Building Bazley's bound for ¹Σ⁺, ³Σ⁺ and ³Π in LiHeH⁴⁺ (line with spacings R and 2R, R = 1.25 bohr)

Two electrons move in the continuum around fixed nuclei: Li, H and He lie on a line in that order, with spacings R and 2R, where R = 1.25. In atomic units Ĥ = h₁ + h₂ + 1/r₁₂, with h = −∇²/2 − 3/r_Li − 1/r_H − 2/r_He. Energies omit the nuclear repulsion, 3/1.25 + 2/2.5 + 6/3.75 = 4.8. The point group is C∞v, of whose rotations about the z axis only multiples of 45° are used to sort the states. In each of the sectors ¹Σ⁺ (totally symmetric), ³Σ⁺ and ³Π (transforming like x), the levels are E₀ ≤ E₁ ≤ …, with each multiplet counted once. Which configurations carry the lower bound on E₀?

Bounds are rounded outwards (lower ones down, upper ones up). Gaps and percentages come from the printed numbers.

The states of h below −1.17 are counted by the eigenvalues above 1 of its Birman–Schwinger kernel. Expanding that in 1518 Sturmians, with a bound on the rest, shows that eigenvalue number 18 is at most 0.971, so there are only 17: 7×σ + 4×π + δ. Gaussian orbitals |i⟩ approximate those, and 5×σ + 2×π more, marked °, allow for correlation. Bounds on their residuals prove h ≥ Σ eᵢ|i⟩⟨i| − 1.17(1 − P), where P projects on all 26. These are the main ones used below, with their radius about the centre of charge, their mean inverse distance from each kind of centre (which shows where they sit) and their e:

orbital | √⟨r²⟩ | ⟨1/r_Li⟩ | ⟨1/r_H⟩ | ⟨1/r_He⟩ | e
1σ | 1.52 | 2.98 | 0.84 | 0.27 | −5.854
2σ | 2.19 | 0.35 | 0.56 | 1.71 | −3.251
3σ | 1.47 | 0.82 | 1.31 | 0.68 | −2.975
1π | 1.91 | 0.81 | 0.68 | 0.29 | −2.285
4σ | 2.6 | 0.80 | 0.50 | 0.25 | −2.018
5σ | 2.1 | 0.58 | 0.63 | 0.65 | −1.688
2π | 2.5 | 0.41 | 0.46 | 0.50 | −1.678
6σ | 3.0 | 0.43 | 0.52 | 0.35 | −1.502
3π | 3.2 | 0.40 | 0.43 | 0.39 | −1.277
4π | 3.5 | 0.40 | 0.36 | 0.30 | −1.212
8σ° | 2.3 | 1.44 | 0.89 | 0.34 | −0.956
9σ° | 2.6 | 0.67 | 0.62 | 0.82 | −0.703
5π° | 2.2 | 1.15 | 0.75 | 0.31 | −0.497
11σ° | 2.1 | 2.02 | 0.73 | 0.58 | −0.413
6π° | 2.6 | 0.94 | 0.77 | 0.28 | −0.400

Without repulsion a configuration has its bare energy, the sum of its e. A state with an electron outside P is only known to lie above −5.854 − 1.17 = −7.024, a ceiling on every bound from these orbitals. Bazley's projection restores part of the repulsion: by Cauchy–Schwarz, 1/r₁₂ is at least the operator that is (Q r₁₂ Q)⁻¹ on a set Q of configurations and 0 elsewhere, so that replacement lowers every level. A bound is set either by an eigenvalue of the matrix inside Q or by something left outside. Q starts from the lowest configuration. Each later step adds the lowest one outside if that holds the bound down, and otherwise the one that gains most at that step. The first few give a certificate: with their bare energies D on a diagonal and a rounded matrix M ≥ Q r₁₂ Q, completing squares in D + M⁻¹ − x leaves as many negative ones as there are eigenvalues below x. That is done with the exact M⁻¹ and shown rounded, without terms under 0.0005, and rounding M and x can leave it a little below the table's row for the same configurations. The conclusions use each table's last row, and not these short certificates.

¹Σ⁺ has 12·13/2 (σ⊗σ) + 6·7/2 (π⊗π) + 1·2/2 (δ⊗δ) = 100 configurations. From above, 256 correlated Gaussians give −10.0060, which leaves 1.7020 to recover from bare (1σ)².

added to Q | its bare energy | bound set by | E₀ ≥ | recovered
(1σ)² | −5.854 − 5.854 = −11.708 | Q's matrix | −10.350 | 79.8%
1σ 4σ | −5.854 − 2.018 = −7.872 | Q's matrix | −10.326 | 81.2%
1σ 8σ° | −5.854 − 0.956 = −6.810 | Q's matrix | −10.300 | 82.7%
1σ 11σ° | −5.854 − 0.413 = −6.267 | Q's matrix | −10.284 | 83.7%
1σ 3σ | −5.854 − 2.975 = −8.829 | Q's matrix | −10.271 | 84.4%
1σ 5σ | −5.854 − 1.688 = −7.542 | Q's matrix | −10.254 | 85.4%
1σ 9σ° | −5.854 − 0.703 = −6.557 | Q's matrix | −10.240 | 86.3%
all 100 |  | Q's matrix | −10.149 | 91.6%

For the first three, with x = −10.302:

rows of M | rows of M⁻¹, to four decimals | diagonal of D + M⁻¹ − x
0.737  −0.170  −0.114 | 1.4222  0.1791  0.1551 | 0.0162
−0.170  1.819  −0.542 | 0.1791  0.6311  0.2169 | 3.0611
−0.114  −0.542  1.671 | 0.1551  0.2169  0.6794 | 4.1714

The quadratic form is about 4.171(v₃ + 0.037v₁ + 0.052v₂)² + 3.050(v₂ + 0.056v₁)² + 0.0008v₁². Outside Q nothing is below 1σ 2σ at −9.105, so E₀ ≥ −10.302, against the table's −10.300.

³Σ⁺ has 12·11/2 (σ⊗σ) + 6·5/2 (π⊗π) = 81 configurations. From above, 256 correlated Gaussians give −8.8033, which leaves 0.3017 to recover from bare 1σ 2σ.

added to Q | its bare energy | bound set by | E₀ ≥ | recovered
1σ 2σ | −5.854 − 3.251 = −9.105 | 1σ 3σ | −8.829 | 91.5%
1σ 3σ | −5.854 − 2.975 = −8.829 | Q's matrix | −8.811 | 97.4%
2σ 3σ | −3.251 − 2.975 = −6.226 | Q's matrix | −8.810 | 97.8%
1σ 11σ° | −5.854 − 0.413 = −6.267 | Q's matrix | −8.809 | 98.1%
1σ 6σ | −5.854 − 1.502 = −7.356 | Q's matrix | −8.808 | 98.4%
1σ 5σ | −5.854 − 1.688 = −7.542 | Q's matrix | −8.808 | 98.4%
2σ 4σ | −3.251 − 2.018 = −5.269 | Q's matrix | −8.807 | 98.8%
all 81 |  | Q's matrix | −8.806 | 99.1%

For the first three, with x = −8.811:

rows of M | rows of M⁻¹, to four decimals | diagonal of D + M⁻¹ − x
3.389  −0.761  −0.223 | 0.3251  0.1272  0.0226 | 0.0311
−0.761  1.931  0.077 | 0.1272  0.5682  −0.0055 | 0.5502
−0.223  0.077  2.772 | 0.0226  −0.0055  0.3627 | 2.9477

The quadratic form is about 2.948(v₃ + 0.008v₁ − 0.002v₂)² + 0.550(v₂ + 0.231v₁)² + 0.0015v₁². Outside Q nothing is below 1σ 4σ at −7.872, so E₀ ≥ −8.811, against the table's −8.810.

³Π has 12·6 (σ⊗π) + 6·1 (π⊗δ) = 78 configurations. From above, 256 correlated Gaussians give −7.4846, which leaves 0.6544 to recover from bare 1σ 1π.

added to Q | its bare energy | bound set by | E₀ ≥ | recovered
1σ 1π | −5.854 − 2.285 = −8.139 | Q's matrix | −7.537 | 92.0%
1σ 4π | −5.854 − 1.212 = −7.066 | 1σ 2π | −7.532 | 92.8%
1σ 2π | −5.854 − 1.678 = −7.532 | Q's matrix | −7.529 | 93.2%
1σ 6π° | −5.854 − 0.400 = −6.254 | Q's matrix | −7.521 | 94.4%
1π 4σ | −2.285 − 2.018 = −4.303 | Q's matrix | −7.517 | 95.0%
1σ 5π° | −5.854 − 0.497 = −6.351 | Q's matrix | −7.514 | 95.5%
1π 8σ° | −2.285 − 0.956 = −3.241 | Q's matrix | −7.512 | 95.8%
all 78 |  | Q's matrix | −7.497 | 98.1%

For the first three, with x = −7.529:

rows of M | rows of M⁻¹, to four decimals | diagonal of D + M⁻¹ − x
1.660  −0.362  −0.371 | 0.6371  0.0746  0.0826 | 0.0271
−0.362  3.397  −0.276 | 0.0746  0.3052  0.0360 | 0.7682
−0.371  −0.276  3.112 | 0.0826  0.0360  0.3344 | 0.3314

The quadratic form is about 0.768(v₂ + 0.097v₁ + 0.047v₃)² + 0.330(v₃ + 0.240v₁)² + 0.0009v₁². Outside Q nothing is below 1σ 3π at −7.131, so E₀ ≥ −7.529.

Taking out of the full Q every configuration with an orbital of one symmetry lowers the bounds by:

orbitals | ¹Σ⁺ | ³Σ⁺ | ³Π
σ | 1.559 (to bare (1σ)²) | 0.299 (to bare 1σ 2σ) | 0.642 (to bare 1σ 1π)
π | 0.034 | under 0.001 | 0.642 (to bare 1σ 1π)
δ | under 0.001 | unused | 0.002

The full bounds took 26 s. In the vector that attains each (uncertified), the slack comes from the projected repulsion and from replacing h by e. Those two parts reach from the unrounded bound up to that vector's own true energy, and so need not add up to the gap to the Gaussians' upper bound. That gap is also given relative to the ionization energy (the ion's ground energy, from a separate trial function, less this level's upper bound: −5.853 + 10.006 = 4.153 for ¹Σ⁺, −5.853 + 8.803 = 2.950 for ³Σ⁺, −5.853 + 7.484 = 1.631 for ³Π).

sector | leading weights | true − projected repulsion | ⟨h₁ + h₂⟩ − bare | gap
¹Σ⁺ | (1σ)² 0.978, 1σ 3σ 0.0079, 1σ 4σ 0.0050 | 1.6208 − 1.4726 = 0.1482 | 0.0144 | 0.1430 (3.4%)
³Σ⁺ | 1σ 2σ 0.948, 1σ 3σ 0.051, 1σ 5σ 0.00010 | 0.2851 − 0.2848 = 0.0003 | 0.0017 | 0.0027 (0.092%)
³Π | 1σ 1π 0.905, 1σ 2π 0.075, 1σ 4π 0.012 | 0.5814 − 0.5710 = 0.0104 | 0.0067 | 0.0124 (0.76%)